Temple and Schur bounds for V₄ as an open chain of 4

Sites 1, 4 are V³⁺ (s = 1); sites 2, 3 are V⁴⁺ (s = 1/2). H = Σ J Sᵢ·Sⱼ over 3 bonds (model values, cm⁻¹):
J = 100 on 2–3
J = 60 on 1–2, 3–4
Bound E(S), the lowest energy of total spin S, and find the ground state's spin.

Bounds are rounded outwards (lower ones down, upper ones up), and the squared elements w and the terms of Schur's sum are rounded up. Errors and differences come from the printed numbers.

With S(…) summing spins, H is H₀ = 60 S₁·S₂ + 60 S₃·S₄ plus V = 100 S₂·S₃. If S(1,2) and S(3,4) have spins a and b, H₀ has Kambe's levels ε = 30 a(a+1) + 30 b(b+1) − 165. Also 100 S₂·S₃ ≥ −100×(1/2)×(1/2 + 1) = −75.

By Weyl, a sector's nth level is at least its nth ε − 75; ρ is this bound for n = 2. Its first Kambe state has ⟨H⟩ = η ≥ E, where each bond of V adds J × projection factors × the dot product of the groups it joins. V's squared elements w to other states follow from 6j symbols, and only nonzero ones are listed. Temple gives E ≥ η − Σw/(ρ − η) if η < ρ. The Schur complement gives E ≥ L if L < ρ and Σ w/(ε − 75 − L) ≤ η − L.

S = 1, 4 multiplets: (a, b) = (1/2, 1/2) at ε = −120, (1/2, 3/2) at −30, (3/2, 1/2) at −30, (3/2, 3/2) at 60.
  η = −120 + 100×(−1/3)×(−1/3)×(1/4) = −1055/9, between −117.23 and −117.22, and ρ = −105.
  To (1/2, 3/2) at −30: w = 100²×2/81 < 247
  To (3/2, 1/2) at −30: w = 100²×2/81 < 247
  To (3/2, 3/2) at 60: w = 100²×10/81 < 1235
  Temple: E ≥ −117.23 − 1729/12.22 ≥ −258.8, worse than Weyl's −195.
  Schur: L = −140.9 works, as 247/35.9 + 247/35.9 + 1235/125.9 ≤ 6.89 + 6.89 + 9.81 = 23.59 ≤ 23.67.

S = 0, 2 multiplets: (a, b) = (1/2, 1/2) at ε = −120, (3/2, 3/2) at 60.
  η = −120 + 100×(−1/3)×(−1/3)×(−3/4) = −385/3, between −128.34 and −128.33, and ρ = −15.
  To (3/2, 3/2) at 60: w = 100²×2/9 < 2223
  Temple: E ≥ −128.34 − 2223/113.33 ≥ −148.0.
  Schur: L = −145.4 works, as 2223/130.4 ≤ 17.05 ≤ 17.06.

Diagonalization certifies −133.76 ≤ E(1) ≤ −133.75. Errors from that upper end, relative to η − E ≈ −117.22 + 133.75 = 16.53, with Schur and Ritz keeping the lowest Kambe states exactly:
  Weyl: ≥ −195 (371%)
  Temple: ≥ −258.8 (757%)
  1 state: ≥ −140.9 (43%), ≤ −117.22 (100%)
  3 states: ≥ −137.7 (24%), ≤ −122.4 (69%)
Second-order perturbation theory, −117.22 − 247/90 − 247/90 − 1235/180 ≈ −129.6, is too high by 25% of η − E.

For other spins Weyl gives E(2) ≥ −105 from (1/2, 3/2), E(3) ≥ −15 from (3/2, 3/2). That leaves S = 0 and 1 open. With every sector diagonalized, E(0) ≤ −142.17 and any other spin has E ≥ −133.76, so 0 is lowest, by at least 8.41 cm⁻¹.